Ground state of a quantum graph with three independent loops and six Dirichlet ends

The wires are AB, AD, BC, CE, CH, DE, DF, EG, FI, GH, GI, AO, BO, EO, FO, HO, IO of length 1. On each, the Hamiltonian is −d²/dx². At an end marked O, ψ = 0. At the vertices A to I, ψ is continuous and its outgoing slopes add up to zero. Bound the lowest level λ₁.

Bounds are rounded outwards (lower ones down, upper ones up), and the tabulated energies are rounded up. Gaps come from the printed bounds.

The total length is 17, and every point has two routes to O that share no wire, so rearrangement onto an interval gives λ₁ ≥ π²/289 ≥ 0.0341.

The torsion function w solves −w″ = 1. Its vertex values, named after the vertices, obey Σ(own − neighbour's)/ℓ = Σℓ/2, summed over a vertex's wires, of lengths ℓ:

6A − 2B − 2D = 3
−2A + 6B − 2C = 3
−2B + 6C − 2E − 2H = 3
−2A + 6D − 2E − 2F = 3
−C − D + 4E − G = 2
−2D + 6F − 2I = 3
−2E + 6G − 2H − 2I = 3
−2C − 2G + 6H = 3
−2F − 2G + 6I = 3

So (A, B, C, D, E, F, G, H, I) = (1110, 1123, 1500, 1448, 1365, 1110, 1500, 1253, 1123)/506.

wire | ℓ | w, with x from the first end | maximum | ∫w | ∫w²
AB | 1 | 555/253 + 133x/253 − x²/2 | 2.332 at x = 133/253 | 2.290 | 5.2449
AD | 1 | 555/253 + 591x/506 − x²/2 | 2.862 at D | 2.611 | 6.8559
BC | 1 | 1123/506 + 315x/253 − x²/2 | 2.964 at C | 2.675 | 7.2045
CE | 1 | 750/253 + 59x/253 − x²/2 | 2.992 at x = 59/253 | 2.914 | 8.5008
CH | 1 | 750/253 + 3x/253 − x²/2 | 2.964 at x = 3/253 | 2.804 | 7.8819
DE | 1 | 724/253 + 85x/253 − x²/2 | 2.918 at x = 85/253 | 2.863 | 8.2003
DF | 1 | 724/253 − 85x/506 − x²/2 | 2.862 at D | 2.611 | 6.8559
EG | 1 | 1365/506 + 194x/253 − x²/2 | 2.992 at x = 194/253 | 2.914 | 8.5008
FI | 1 | 555/253 + 133x/253 − x²/2 | 2.332 at x = 133/253 | 2.290 | 5.2449
GH | 1 | 750/253 + 3x/253 − x²/2 | 2.964 at x = 3/253 | 2.804 | 7.8819
GI | 1 | 750/253 − 62x/253 − x²/2 | 2.964 at G | 2.675 | 7.2045
AO | 1 | 555/253 − 857x/506 − x²/2 | 2.194 at A | 1.180 | 1.7952
BO | 1 | 1123/506 − 435x/253 − x²/2 | 2.219 at B | 1.193 | 1.8351
EO | 1 | 1365/506 − 556x/253 − x²/2 | 2.698 at E | 1.432 | 2.6589
FO | 1 | 555/253 − 857x/506 − x²/2 | 2.194 at F | 1.180 | 1.7952
HO | 1 | 1253/506 − 500x/253 − x²/2 | 2.476 at H | 1.321 | 2.2587
IO | 1 | 1123/506 − 435x/253 − x²/2 | 2.219 at I | 1.193 | 1.8351

For a positive function, the least value of −w″/w is a lower bound (Barta), so λ₁ ≥ 1/max w ≥ 0.3342. As a trial state, w gives λ₁ ≤ ∫w/∫w² ≈ 36.95/91.75, at most 0.4028.

Grounding one more vertex (ψ = 0 there) gives a lowest level of at most λ₂. The new torsion function peaks at 2.614 for A, 2.561 for B, 2.136 for C, 2.262 for D, 13/8 for E, 2.614 for F, 2.136 for G, 2.396 for H and 2.561 for I. With E grounded it has A = 3/2, B = 3/2, C = 3/2, D = 3/2, F = 3/2, G = 3/2, H = 3/2, I = 3/2 and peaks on AB, on AD, on BC, on CH, on DF, on FI, on GH and on GI, so Barta gives λ₂ ≥ 0.615.

The energy of w is 36.95/91.75 ≈ 0.40272, and its variance is 17/91.75 − 0.40272² ≈ 0.0231. Temple's bound is 0.40272 − 0.0231/(0.615 − 0.40272), so λ₁ ≥ 0.2939, no better than Barta's 0.3342. Each further step solves −v″ = w and replaces w by v. The table gives its energy and variance, and Temple's bound both with λ₂ ≥ 0.615 and with λ₂ ≥ 1.15, which an exact count of levels proves.

step | upper | variance | lower, with 0.615 | with 1.15 | smaller gap/upper | time so far
1 | 0.4028 | 0.0231 | 0.2939 | 0.3718 | 7.7% | <1 ms
2 | 0.399388 | 0.000165 | 0.39862 | 0.39916 | 0.057% | 2 ms
3 | 0.399266 | 1.06×10⁻⁵ | 0.399216 | 0.399251 | 0.0038% | 4 ms
4 | 0.39925515 | 1.05×10⁻⁶ | 0.3992502 | 0.3992537 | 0.00036% | 7 ms